Choosing moments to bound the energy of an acyclic C₁₂H₁₄ dication in the Hubbard model

The neutral parent is C₁₂H₁₄, with the SMILES C=CC=C(C=C)C(=C)C(=C)C=C. Its 12 carbons, numbered in that order, have one π orbital each, and the 11 bonds are 1–2–3–4–5–6, 7–8, 9–10, 11–12, 4–7, 7–9 and 9–11. The Hamiltonian is H = −t Σ hᵢⱼ + U Σ nᵢ↑nᵢ↓, where hᵢⱼ = Σσ (c†ᵢσ cⱼσ + h.c.) hops along a bond. Here t = 1 and U = 4, so energies are in units of t.

E₀ is the lowest energy of this finite lattice model with 10 π electrons. Which of nine families of constraints raise a lower bound on it most cheaply?

Bounds are rounded outwards (lower ones down, upper ones up), and in the table of candidates, shares between 1.5% and 2% are rounded down. Unless stated otherwise, gaps and percentages come from the printed numbers.

The Hückel levels are ±2.223, ±1.718, ±1.288, ±1, ±0.565 and ±0.360, so 10 free electrons close a shell below a gap of 0.205, at a total of −13.59. With the interaction, the best determinant found, which breaks spin symmetry with |n↑ − n↓| up to 0.83, gives E₀ ≤ −6.726, and a Lanczos vector of spin 1 over 627,264 determinants gives E₀ ≤ −8.276. Their difference, 1.550, serves as the correlation energy.

A ground state makes the matrix ⟨A†B⟩ positive semidefinite for A, B in any list of operators, and has ⟨A†(Σnᵢ − 10)⟩ = 0, so the least ⟨H⟩ under these conditions is a lower bound. The first list has 1, cᵢσ, nᵢ, nᵢ↑nᵢ↓, cᵢ↑cᵢ↓, the spins Sᵢ and their adjoints. Averaging over spin rotations leaves 486 unknown moments, and the bound is −13.588, which up to rounding is no better than dropping the interaction. No state has the optimal moments found. They make atom 11 empty, single and double with probabilities p₀ = 0.002, p₁ = 0.998 and p₂ = 0.000, for which Cauchy–Schwarz limits √(⟨h₉,₁₁⟩² + ⟨h₁₁,₁₂⟩²) to √(8p₁)(√p₀ + √p₂) = 0.13, yet they have √(0.838² + 1.799²) = 1.98.

At atom 4 the equations of motion are
  [c₄↑, H] = −c₃↑ − c₅↑ − c₇↑ + 4n₄↓c₄↑,
  [n₄↓c₄↑, H] = 4n₄↓c₄↑ − (n₄↓c₃↑ − S⁻₄c₃↓ + c†₃↓c₄↑c₄↓) − (n₄↓c₅↑ − S⁻₄c₅↓ + c†₅↓c₄↑c₄↓) − (n₄↓c₇↑ − S⁻₄c₇↓ + c†₇↓c₄↑c₄↓).
They suggest some of these nine candidates, each taken together with adjoints, spin-rotated images and i ↔ j:
- Hubbard operators: nᵢ↓cᵢ↑ on the 12 atoms
- bond hops: c†ᵢσ cⱼσ′ on the 11 bonds
- bond pairs: cᵢσ cⱼσ′ on the 11 bonds
- spin-dressed electrons: Sᶻᵢcⱼ↑ + S⁻ᵢcⱼ↓ on the 11 bonds
- charge-dressed electrons: nᵢcⱼ↑ on the 11 bonds
- pair-dressed holes: c†ⱼ↓cᵢ↑cᵢ↓ on the 11 bonds
- assisted hops: Σσ (nᵢ,−σ − ½)c†ᵢσ cⱼσ on the 11 bonds
- spin-dressed Hubbard operators: Sᶻᵢ(nⱼ↓ − ½)cⱼ↑ + S⁻ᵢ(nⱼ↑ − ½)cⱼ↓ on the 11 bonds
- three-site density matrices: ρ ⪰ 0 on the 13 connected triples

Each round tries every candidate left. The table gives the share of the remaining gap that it closes, and in brackets the moments that it adds. Of those that close at least 2% and a third of the round's largest share, the best per added moment is kept. A row ends when its family is kept, and too large means over 3500 moments. Nothing tried in round 5 reaches 2%, so we stop there. Figures for sets whose bounds aren't printed use unrounded values.

candidate | round 1 | round 2 | round 3 | round 4 | round 5
Hubbard operators | 74% (198)
bond hops | 70% (559) | 16% (537) | 1.9% (498) | 1% (420) | 0.2% (420)
bond pairs | 31% (242) | 1% (220) | <0.1% (207) | 1% (168) | 0.1% (168)
spin-dressed electrons | 0% (460) | 60% (647)
charge-dressed electrons | 34% (460) | 35% (647) | 14% (996) | 9% (840) | too large
pair-dressed holes | 50% (436) | 13% (634) | 7% (983) | 14% (840) | too large
assisted hops | 46% (952) | 26% (906) | 5% (906) | 1% (672) | too large
spin-dressed Hubbard operators | 0% (512) | 23% (647) | 26% (931) | 23% (840)
three-site density matrices | 76% (956) | 56% (884) | 40% (741)

round | added | moments | largest block | seconds for the kept set | E₀ ≥ | gap/correlation energy
1 | Hubbard operators | 684 | 24 | 0.4 | −9.634 | 88%
2 | spin-dressed electrons | 1331 | 46 | 1.7 | −8.814 | 35%
3 | three-site density matrices | 2072 | 46 | 7.1 | −8.600 | 21%
4 | spin-dressed Hubbard operators | 2912 | 68 | 18 | −8.527 | 16%

The spin-dressed electrons work together with the Hubbard operators: they raise the bound by under 0.001 in round 1, but by 0.820 in round 2. Once the Hubbard operators are in, the gain from three-site density matrices falls from 4.010 to 0.765. Leaving one family out of the final set multiplies its gap by 2.1 (Hubbard operators), 1.93 (spin-dressed electrons), 1.60 (three-site density matrices) and 1.29 (spin-dressed Hubbard operators).

Here are some uncertified moments of the optima found, beside the trial state's. Spin correlations are left out where the energy needn't fix them yet.

moment | round 1 | round 2 | round 4 | trial state
⟨n₁⟩ | 0.875 | 0.835 | 0.831 | 0.878
⟨n₂⟩ | 0.787 | 0.825 | 0.842 | 0.870
⟨n₃⟩ | 0.830 | 0.768 | 0.766 | 0.796
⟨n₄⟩ | 0.814 | 0.776 | 0.790 | 0.782
⟨n₅⟩ | 0.798 | 0.856 | 0.873 | 0.878
⟨n₆⟩ | 0.854 | 0.876 | 0.891 | 0.886
⟨n₇⟩ | 0.809 | 0.822 | 0.818 | 0.838
⟨n₁↑n₁↓⟩ | 0.026 | 0.035 | 0.037 | 0.042
⟨n₂↑n₂↓⟩ | 0.048 | 0.068 | 0.075 | 0.080
⟨n₃↑n₃↓⟩ | 0.037 | 0.044 | 0.054 | 0.061
⟨n₄↑n₄↓⟩ | 0.048 | 0.063 | 0.073 | 0.075
⟨n₅↑n₅↓⟩ | 0.047 | 0.069 | 0.076 | 0.079
⟨n₆↑n₆↓⟩ | 0.028 | 0.041 | 0.045 | 0.047
⟨n₇↑n₇↓⟩ | 0.059 | 0.075 | 0.082 | 0.087
⟨h₁₂⟩ | 1.249 | 1.192 | 1.173 | 1.169
⟨h₂₃⟩ | 1.015 | 1.082 | 1.040 | 1.010
⟨h₃₄⟩ | 0.987 | 0.914 | 0.993 | 0.978
⟨h₄₅⟩ | 0.888 | 0.960 | 0.918 | 0.890
⟨h₄₇⟩ | 0.797 | 0.827 | 0.826 | 0.756
⟨h₅₆⟩ | 1.303 | 1.222 | 1.213 | 1.242
⟨h₇₈⟩ | 1.195 | 1.134 | 1.118 | 1.158
⟨S₁·S₂⟩ | – | −0.343 | −0.335 | −0.367
⟨S₂·S₃⟩ | – | −0.239 | −0.206 | −0.213
⟨S₃·S₄⟩ | – | −0.134 | −0.156 | −0.158
⟨S₄·S₅⟩ | – | −0.185 | −0.159 | −0.147
⟨S₄·S₇⟩ | – | −0.128 | −0.112 | −0.099
⟨S₅·S₆⟩ | – | −0.393 | −0.403 | −0.417

With the multipliers checked in interval arithmetic, the families kept give −8.527 ≤ E₀ ≤ −8.276. For other values of U, here is the bracket with the first list and Hubbard operators, and the share of it that one more family closes.

U | 1 | 2 | 8 | 16
E₀ ≤ | −11.672 | −10.208 | −6.477 | −5.281
E₀ ≥ | −11.998 | −10.942 | −8.450 | −7.648
bond hops | 12% | 15% | 11% | 7%
bond pairs | 0% | 0.2% | 0% | 0%
spin-dressed electrons | 61% | 59% | 64% | 65%
charge-dressed electrons | 35% | 33% | 40% | 49%
pair-dressed holes | 13% | 13% | 9% | 5%
assisted hops | 6% | 14% | 43% | 64%
spin-dressed Hubbard operators | 14% | 18% | 32% | 43%
three-site density matrices | 50% | 51% | 67% | 76%